Weighted clusters for the spin-1/2 ring-exchange model on a planar tiling (3⁶; 3².6; 3².6.3².6.3².6), J = (1, 1, 1), K = 1

Spins 1/2 sit on an infinite planar tiling with the polygons (3⁶; 3².6; 3².6.3².6.3².6) around its vertices. Its 2D cell has five sites (A, B, C1 to C3), and C1(1,0) is C1 shifted by (1,0) cells. Each cell's twelve bonds form three symmetry classes:
class 1, J₁ = 1: B–C1, B–C2, B–C3 (making three-arm stars)
class 2, J₂ = 1: A–C1, A–C1(1,0), A–C2(1,0), A–C2(0,1), A–C3, A–C3(0,1) (making a connected net)
class 3, J₃ = 1: A–B, A–B(1,0), A–B(0,1) (making a connected net)
H = Σ J Sᵢ·Sⱼ + K Σ R counts each bond once, with K = 1 and ħ = 1. Each cell has a term R on the rings A–C1–B–C3, A–C1(1,0)–B(1,0)–C2(1,0) and A–C2(0,1)–B(0,1)–C3(0,1). It is the cyclic permutation of the four spins plus its inverse. Bound the ground-state energy per site, e.

Bounds are rounded outwards (lower ones down, upper ones up), and a tiny safety margin can shift even round values. Gaps and percentages come from the printed numbers.

Let c₁, c₂, c₃ be the means of ⟨S·S⟩ over each class and r that of ⟨R⟩ over the rings. Then e = 0.6 c₁ + 1.2 c₂ + 0.6 c₃ + 0.6 r. One bond has S·S = −3/4, 1/4 at total spin 0, 1, with levels −0.75, 0.25. R lies between −2 and 2. Term by term, e ≥ −(12/5) × 0.75 − (3/5) × 2 = −3.0000.

Any state bounds e from above. These repeat a unit along the given cell vectors, perhaps with commuting or disjoint gates on top, so that interval arithmetic can evaluate them on the infinite lattice.
optimized unit | repeated by | e ≤
15 unentangled spins | (1,1) (1,−2) | −0.4209
one 15-site cluster | (1,1) (1,−2) | −0.9303
one 15-site cluster joined by three 4-site gates | (1,1) (1,−2) | −0.9762

For Anderson's cluster bound, spread one cell's total couplings, 3 for c₁, 6 for c₂, 3 for c₃ and 3 for r, over the matching terms in a cluster, to make an operator W. Averaged over its symmetry copies, ⟨W⟩ = 5e in the ground state, so e ≥ λ/5 for its lowest eigenvalue λ. The weights can be tuned, and other terms added with weights that cancel over equivalent places, since neither changes that average. These are five of 46 clusters tried with tuned weights, each the best trade-off of bound and simplicity in its size range, except V, picked as a weaker contrast:
I, B with five of its six neighbours: B, C1, C2, C3, A, A(−1,0)
II, a class-2 bond with six of its nine neighbours: A, C1, B, C3, C2(0,1), B(0,1), C3(0,1), A(−1,0)
III, A with its nine neighbours and one further site: A, C2(1,0), B(1,0), C1(1,0), C3, B, C1, C2(0,1), B(0,1), C3(0,1), A(−1,0)
IV, A with its nine neighbours and three further sites: A, B, B(1,0), B(0,1), C2, C1(0,1), C3(1,0), C1, C3, C1(1,0), C2(1,0), C2(0,1), C3(0,1)
V, B with its six neighbours and six further sites: B, C1, C2, C3, A, A(−1,0), A(0,−1), C1(0,−1), C2(1,0), C2(0,1), C3(−1,0), C1(1,−1), C3(−1,1)

The table has certified lower bounds on e, with the number of free weights in brackets. The gap is from a row's best bound to the best trial state's energy, relative to 1.1262, that state's depth below the infinite-temperature energy 0.15.
cluster | sites | bonds by class | equal weights | tuned weights | added pair terms | added four-site terms | gap | seconds
I | 6 | 3+4+2 | −1.5853 | −1.5601 (2) | −1.5601 (3) | −1.3638 (9) | 34% | 0.1
II | 8 | 4+5+3 | −1.3936 | −1.2783 (10) | −1.2783 (14) | −1.2782 (64) | 27% | 0.4
III | 11 | 6+7+4 | −1.2745 | −1.1775 (16) | −1.1775 (39) | not run | 18% | 1
IV | 13 | 9+6+3 | −1.1425 | −1.1419 (1) | −1.1328 (2) | −1.1216 (3) | 13% | 3
V | 13 | 3+12+3 | −1.3184 | −1.3025 (1) | −1.3009 (2) | −1.3008 (3) | 29% | 2
On IV, tuned weights close 0.36% of the gap from −1.1425, added pair terms 5.5% and added four-site terms 6.7%. The 11 sites of III beat the 13 of V by 0.1233.

Number the sites of IV from 1 to 13. Each row's terms share its weight evenly.
for | terms | equal weight | mean in a ground state of that W | tuned weight
c₁ | 2–5, 3–7, 4–6 | 1 | −0.187 | 0.8
c₁ | 2–8, 2–9, 3–10, 3–11, 4–12, 4–13 | 2 | −0.153 | 2.2
c₂ | 1–8, 1–9, 1–10, 1–11, 1–12, 1–13 | 6 | 0.007 | 6
c₃ | 1–2, 1–3, 1–4 | 3 | −0.270 | 3
r | 1–8–2–9, 1–10–3–11, 1–12–4–13 | 3 | −1.485 | 3
Equal weights let c₁ be −0.187 on 2–5 but −0.153 on the equivalent 2–8. Tuning gives these two terms the weights 0.27 and 0.37, and both means become −0.154 in a mixture of the tuned W's lowest states. For total Sᶻ = 1/2, 3/2, 5/2, 7/2, 9/2, W's lowest levels are −5.7092, −5.7092, −5.6676, −5.5659, −3.6826, and no other sector goes below the least of them. With these rounded weights, interval Cholesky factorization proves W ≥ −5.7092, so e ≥ −1.1419.

That optimum still tells apart operators that the lattice makes equivalent. Added terms equalize the set below.
added terms | mean beforehand | weight
S·S on 5–8, 5–9, 6–12, 6–13, 7–10, 7–11 | 0.028 | 0.29
S·S on 8–9, 10–11, 12–13 | −0.417 | −0.29
The five earlier weights are now 1.44, 1.56, 6, 3, 3. With this rounding, W ≥ −5.6645, so e ≥ −1.1329, a gain of 0.009. The table's −1.1328 comes from a separate certificate, with the weights tuned to seven decimals.

The best lower bound is the table's entry for IV with added four-site terms, whose certificate isn't printed. So −1.1216 ≤ e ≤ −0.9762, which is 0.5553 to 0.7007 below the unentangled state's −0.4209. Diagonalizing 20 sites with periods (2,−2) (1,1) gives an uncertified −1.0270.
uncertified mean | optimum of cluster IV | best trial state | difference × coefficient in e
c₁ | −0.2584 | −0.2339 | 0.0147
c₂ | −0.0716 | −0.0588 | 0.0154
c₃ | −0.0047 | −0.0198 | −0.0091
r | −1.4630 | −1.2557 | 0.1244
The last column adds up to 0.1454, which is cluster IV's gap.

Retuning cluster IV, without added terms, at other values of K gives these bounds, beside its uncertified means:
K | e ≥ | c₁ | c₂ | c₃ | r
0.25 | −0.5273 | −0.28 | −0.26 | 0.10 | −0.75
0.5 | −0.6977 | −0.27 | −0.10 | −0.02 | −1.36
0.75 | −0.9178 | −0.16 | 0.01 | −0.28 | −1.49
1.25 | −1.3664 | −0.15 | 0.01 | −0.27 | −1.50
1.5 | −1.5910 | −0.15 | 0.01 | −0.27 | −1.50
2 | −2.0411 | −0.17 | −0.001 | −0.22 | −1.50
Used as a trial state at another K, the original ground state has energy e + (0.6 r)(K − 1), which can't be below that row's bound. Since e ≤ −0.9762, K = 2 gives r ≥ (−2.0411 + 0.9762)/0.6 ≥ −1.775 and K = 0.25 gives r ≤ (−0.5273 + 0.9762)/(−0.45) ≤ −0.997.